Contact forces on a line: energy bounds for AABBC with masses 2 : 4 : 1

Particles on a continuous line, at zero total momentum, have H = Σpᵢ²/2mᵢ − Σgᵢⱼ δ(xᵢ − xⱼ), with ħ = 1, masses m_A = 2, m_B = 4 and m_C = 1, and couplings g_AA = 1, g_AB = 3, g_AC = 1, g_BB = 0 and g_BC = 0. Like particles are bosons. Bound the bottom E of the spectrum of AABBC, and test its stability.

Bounds given as decimals are rounded outwards (lower ones down, upper ones up), and decimal values of ε down. Percentages come from the printed numbers.

Pairs. If the kinetic energy is shared out as Σaᵢⱼpᵢⱼ², with pᵢⱼ conjugate to xᵢ − xⱼ, each attractive pair contributes at least −g²/4a. With μ the reduced mass, the naive a = 1/(8μ) drops the pairs' overall motion, and Hall and Post's a = (mᵢ + mⱼ)/(2μΣm) does not. Their optimized version also mixes spectators' momenta into each pᵢⱼ (particles are numbered alphabetically). Percentages are gaps to the best upper bound, relative to its size.
The attractive pairs AA, AB and AC get a = (1/8, 3/32, 3/16) and E ≥ −2 + 4 × (−24) + 2 × (−4/3) = −302/3 (187%), or a = (2/13, 9/52, 9/52) and E ≥ −13/8 + 4 × (−13) + 2 × (−13/9) = −4069/72 (61%). With p₁₂ = (p₁ − p₂)/2, p₁₃ = (p₁ − p₃)/2 − (9/67)p₂ − (21/268)p₅ and p₁₅ = (p₁ − p₅)/2 + (1487/3314)p₂ + (751/1657)(p₃ + p₄), the shares can be a = (0.096320, 0.24985, 0.29238), rounded down, and E ≥ −40.33 (15%).

Orderings. Cut space into the orderings of the particles, and split each contact's g into shares y and y′ for the two orderings that meet there. In one ordering, give the particles numbers u that step up by y from left to right. Completing the squares |∂ᵢΨ + 2mᵢuᵢΨ|², with Σmu shifted to 0, absorbs those shares and leaves the energy ε = −2[Σmu² − (Σmu)²/Σm], so E ≥ min ε. One choice is y = g/2. Another is Barta's, 2mᵢuᵢ = −∂ᵢ ln ψ for ψ = exp(−Σκᵢⱼ|xᵢ − xⱼ|) with κ = μg, and then ε is ψ's local energy. Mirror images are counted together.
Here κ = 1 (AA), 4 (AB), 2/3 (AC), 0 (BB) and 0 (BC).
ordering | ε for y = g/2 | 2mu from ψ | its ε
AABBC | −227/13 | −29/3, −23/3, 8, 8, 4/3 | −989/18
AABCB | −227/13 | −29/3, −23/3, 8, 4/3, 8 | −989/18
AACBB | −47/13 | −29/3, −23/3, 4/3, 8, 8 | −989/18
ABABC | −954/13 | −29/3, 0, 1/3, 8, 4/3 | −581/18
ABACB | −554/13 | −29/3, 0, 1/3, 4/3, 8 | −581/18
ABBAC | −330/13 | −29/3, 0, 0, 25/3, 4/3 | −749/18
ABBCA | −122/13 | −29/3, 0, 0, 0, 29/3 | −841/18
ABCAB | −474/13 | −29/3, 0, 0, 5/3, 8 | −577/18
ABCBA | −18 | −29/3, 0, 0, 0, 29/3 | −841/18
ACABB | −346/13 | −29/3, 0, −19/3, 8, 8 | −889/18
ACBAB | −674/13 | −29/3, 0, 0, 5/3, 8 | −577/18
BAABC | −717/13 | −8, −5/3, 1/3, 8, 4/3 | −317/18
BAACB | −29 | −8, −5/3, 1/3, 4/3, 8 | −317/18
BABAC | −1074/13 | −8, −5/3, 0, 25/3, 4/3 | −485/18
BACAB | −66 | −8, −5/3, 0, 5/3, 8 | −313/18
BBAAC | −307/13 | −8, −8, 19/3, 25/3, 4/3 | −797/18
Halving is limited by BABAC, where u = (0, 3/2, 3, 9/2, 5) and E ≥ −2[106 − 29²/13] = −1074/13 (136%). Barta's choice is limited by AABBC, and gives E ≥ −989/18 (57%).

Best shares. Maximizing min ε, with y + y′ ≥ g at each contact, is a convex problem, whose solution is rounded here. The last column compares its multipliers with the orderings' probabilities in the best one-term trial state, each rounded so that they add up to 1.
ordering | y | ε | probability
AABBC | 0.5, 2.29, 0, −0.19 | −35.71 | 0.127 / 0.098
AABCB | 0.5, 2.18, 0, 0.19 | −35.68 | 0.022 / 0.016
AACBB | 0.5, 2.27, 0, 0 | −35.68 | 0.015 / 0.012
ABABC | 1.83, 0.71, 0.95, −0.4 | −35.71 | 0.141 / 0.142
ABACB | 1.76, 0.82, 0.48, 0.4 | −35.63 | 0.024 / 0.024
ABBAC | 2.08, 0, 2.05, −1.16 | −35.60 | 0.168 / 0.163
ABBCA | 2.18, 0, −0.12, 2.16 | −35.67 | 0.034 / 0.029
ABCAB | 1.85, 0.18, 0.52, 1.02 | −35.90 | 0.023 / 0.024
ABCBA | 1.98, 0.12, 0.12, 1.98 | −35.52 | 0.014 / 0.013
ACABB | 1.96, −1.27, 2.2, 0 | −35.51 | 0.025 / 0.020
ACBAB | 2.11, −0.18, 0.8, 0.82 | −35.55 | 0.028 / 0.027
BAABC | 1.17, 0.5, 1.22, −0.48 | −35.67 | 0.106 / 0.134
BAACB | 1.24, 0.5, 0.68, 0.48 | −35.84 | 0.018 / 0.022
BABAC | 0.92, 0.75, 1.78, −1.11 | −35.74 | 0.132 / 0.153
BACAB | 1.15, 0.32, 0.32, 1.15 | −35.40 | 0.008 / 0.011
BBAAC | 0, 2.25, 0.5, −0.96 | −35.53 | 0.115 / 0.112
So E ≥ −35.90, and with six decimals in y, E ≥ −35.66 (1.8%, 0.1 s).

Upper bounds. The state exp(−Σ c × gap between neighbours) is continuous if each rate c depends only on the two groups that the gap separates, and an ordering then has weight Π1/c, as does its mirror image.
Barta's ψ has c = 29/3 (A|ABBC), 8 (B|AABC), 4/3 (C|AABB), 52/3 (AA|BBC), 29/3 (AB|ABC), 29/3 (AC|ABB), 16 (BB|AAC) and 28/3 (BC|AAB), and the weighted mean of its ε gives E ≤ −33.67. Rates (9, 9.6, 1.6, 16, 11, 9.6, 15, 11) give −34.66, and a sum of six such terms gives −35.02 (11 s).

Result. The same method bounds the fragments, whose energies are the break-up thresholds. For the whole cluster, −35.66 ≤ E ≤ −35.02. The thresholds obey E(AABB) ≥ −34.11, E(AABC) ≥ −16.22, E(AAB) + E(BC) ≥ −14.80 and E(ABBC) ≥ −14.18, and the rest are no lower than the last, so AABBC is stable by at least 0.91.